Extinction rate of a population with threshold infection, drift and erosion

Each site of an infinite chain is empty (0) or holds a particle (1). Strings of adjacent sites change as follows:
1 → 0 at rate 1
100 → 110, 001 → 011 and 101 → 111 at rate 1 each
01 → 10 at rate 1
10 → 00 and 01 → 00 at rate 1 each
Bound the gap α above the empty state: the supremum of the rates at which the mean particle number decays exponentially from every finite start.

Bounds are rounded outwards (lower ones down, upper ones up). Percentages come from the printed bounds.

Let [w] count the occurrences of a pattern w, with * for any site, and let a prime denote the expected rate of change. Empty sites can be eliminated, as in [10] = [1] − [11]. Then
[1]′ = −[1] − [1*1] + [111]
[11]′ = 2[1] − 7[11] + [1*1] + 2[111]
[1*1]′ = 3[11] − 8[1*1] + 3[1**1] − 2[1*11] + 2[1111]
[111]′ = 2[11] + [1*1] − 9[111] + [11*1] + 2[1111]

Lower bounds. These equations need not close. It is enough to find a combination F, at least a multiple of the particle number, with F′ ≤ −γF in every finite configuration; then α ≥ γ.
- F = [1] has F′ = −[1] − [1*1] + [111]. On the configurations 1, 11, 101, 111, 1001, 1011, 1101, 1111, −F′/F is 1.00, 1.00, 1.50, 1.00, 1.00, 1.33, 1.33, 1.00. In general −F′ − F = [101] ≥ 0, so α ≥ 1.
- F = 30[1] − [11] − 4[1*1] + 4[111] = 26[1] + 3[11] + 4[001] has F′ = −32[1] + 3[11] + 5[1*1] − 8[111] − 12[1**1] + 8[1*11] + 4[11*1]. On the configurations 1, 11, 101, 111, 1001, 1011, 1101, 1111, −F′/F is 1.07, 1.03, 1.05, 1.06, 1.27, 1.08, 1.13, 1.07. In general −F′ − 1.03F = 0.115[1] + 0.105[101] + 2.015[111] + 0.985[0010] + 12[1001] + 3.015[1011] + 8[1101] ≥ 0, so α ≥ 1.03.

Upper bounds. Ending the process once its particles span more than 3 sites only speeds the decay. The shapes 1, 11, 101, 111 then have the generator G = [[−5,2,0,0], [4,−7,1,2], [6,1,−11,1], [0,4,1,−8]]. The vector f = (15, 22, 14, 17) has −Gf = (31, 46, 25, 34) ≤ 2.10f, so α ≤ 2.10. Widths 2, 4, 6, 9, 12 with f optimized give 3.00, 1.61, 1.25, 1.106, 1.0790 (the last in 5 s).

An F with F′ ≥ −γF likewise gives α ≤ γ. Linear programs over the patterns up to each length, verified in integers, give:
length | α ≥ | α ≤ | seconds
1 | 1.000 | 2.00 | 0.2
2 | 1.000 | 1.54 | 0.2
3 | 1.051 | 1.26 | 0.2
4 | 1.065 | 1.172 | 0.3
5 | 1.0703 | 1.130 | 0.4
6 | 1.0718 | 1.106 | 0.7
8 | 1.0724 | 1.084 | 12

So 1.0724 ≤ α ≤ 1.0790, a width of 0.61% of the upper bound. Counts of single sites reach 93% of the upper bound.